Stability against breakup of t p d̄ p̄

Four point charges move in continuous three-dimensional space, with H = Σ pᵢ²/2mᵢ + Σᵢ<ⱼ qᵢqⱼ/rᵢⱼ and ħ = 1. Particles 1 to 4 are t, d̄, p, p̄, with charges +1, −1, +1, −1 and masses 26.58, 17.75, 8.88, 8.88 in muon masses, so that energies are in muonic hartree. Only Coulomb forces act, and nothing decays. E is the bottom of the spectrum, at zero total momentum. Labels such as 12 name groups of particles. Is there a bound state, and by how much?

All bounds are rounded outwards (lower ones down, upper ones up). Percentages come from the printed numbers and, except the first trial function's, are rounded down.

By the HVZ theorem the continuum starts at the lowest breakup into two fragments. A trial energy proves binding only against lower bounds on those. A fragment with no attraction counts as 0, and a pair with attraction −g/r and ν = 1/mᵢ + 1/mⱼ has −g²/(2ν). Triples are bounded below by a verified local energy (Barta) or by their pairs. Upper bounds come from Gaussians or from their own breakups. Rounded outwards:
12 (t d̄): g = 1, ν = 1/26.58 + 1/17.75, energy [−5.32140, −5.32139]
14 (t p̄): g = 1, ν = 1/26.58 + 1/8.88, energy [−3.32813, −3.32812]
23 (d̄ p): g = 1, ν = 1/17.75 + 1/8.88, energy [−2.95945, −2.95944]
34 (p p̄): g = 1, ν = 1/8.88 + 1/8.88, energy −2.22
123 (t d̄ p): [−5.32872, −5.32139], not shown to be below its pair 12
124 (t d̄ p̄): [−5.32964, −5.32139], not shown to be below its pair 12
134 (t p p̄): [−3.33992, −3.32812], not shown to be below its pair 14
234 (d̄ p p̄): [−2.96532, −2.95944], not shown to be below its pair 23

The breakups are:
fragments | their charges | energy
12 + 34 | 0, 0 | [−7.54140, −7.54139]
14 + 23 | 0, 0 | [−6.28758, −6.28756]
124 + 3 | −1, +1 | [−5.32964, −5.32139]
123 + 4 | +1, −1 | [−5.32872, −5.32139]
134 + 2 | +1, −1 | [−3.33992, −3.32812]
234 + 1 | −1, +1 | [−2.96532, −2.95944]
13 + 24 | +2, −2 | 0
The lowest is 12 + 34.

A first trial function is exp(−Σ aᵢⱼrᵢⱼ²), with a₁₂ = 32, a₁₄ = 0.084, a₂₃ = 0.067, a₃₄ = 5.5 and the rest zero. Its kinetic energy is (3/2)Σaν ≈ (3/2)(32 × 0.09396 + 0.084 × 0.1502 + 0.067 × 0.1690 + 5.5 × 0.2252) ≈ 6.40. Each ⟨1/r⟩ is √(8/(πΩ)), where Ω is the pair's resistance in a network of conductances aᵢⱼ: Ω₁₂ = 0.03121, Ω₁₃ = 6.685, Ω₁₄ = 6.664, Ω₂₃ = 6.688, Ω₂₄ = 6.668, Ω₃₄ = 0.1806. The potential energy is −9.033 + 0.6172 − 0.6182 − 0.6171 + 0.6180 − 3.755 ≈ −12.79. The total, about −6.39, is 15% short of −7.54140.

Sums of such Gaussians, with every aᵢⱼ locally optimized as a random search adds terms, under a growing cap on their widths, give in ball arithmetic the upper bounds U. Margins are relative, and rounded down.
Gaussians | U | margin below −7.54140 | seconds
1 | −6.371 | −15.6% | 0.06
3 | −7.283 | −3.43% | 0.2
8 | −7.504 | −0.496% | 0.6
20 | −7.53431 | −0.0941% | 1.4
60 | −7.54026 | −0.0152% | 2.9
200 | −7.54097 | −0.00571% | 11
With one Gaussian, this search didn't improve on the function above.

The best U stays 4.2×10⁻⁴ above the fragments' upper bound, with ⟨r₂₃⟩ = 13 in the last trial state. So no binding is found, though these bounds don't exclude it. A separate splitting of H into triples gives E ≥ −8.169, so the binding energy is at most 0.628.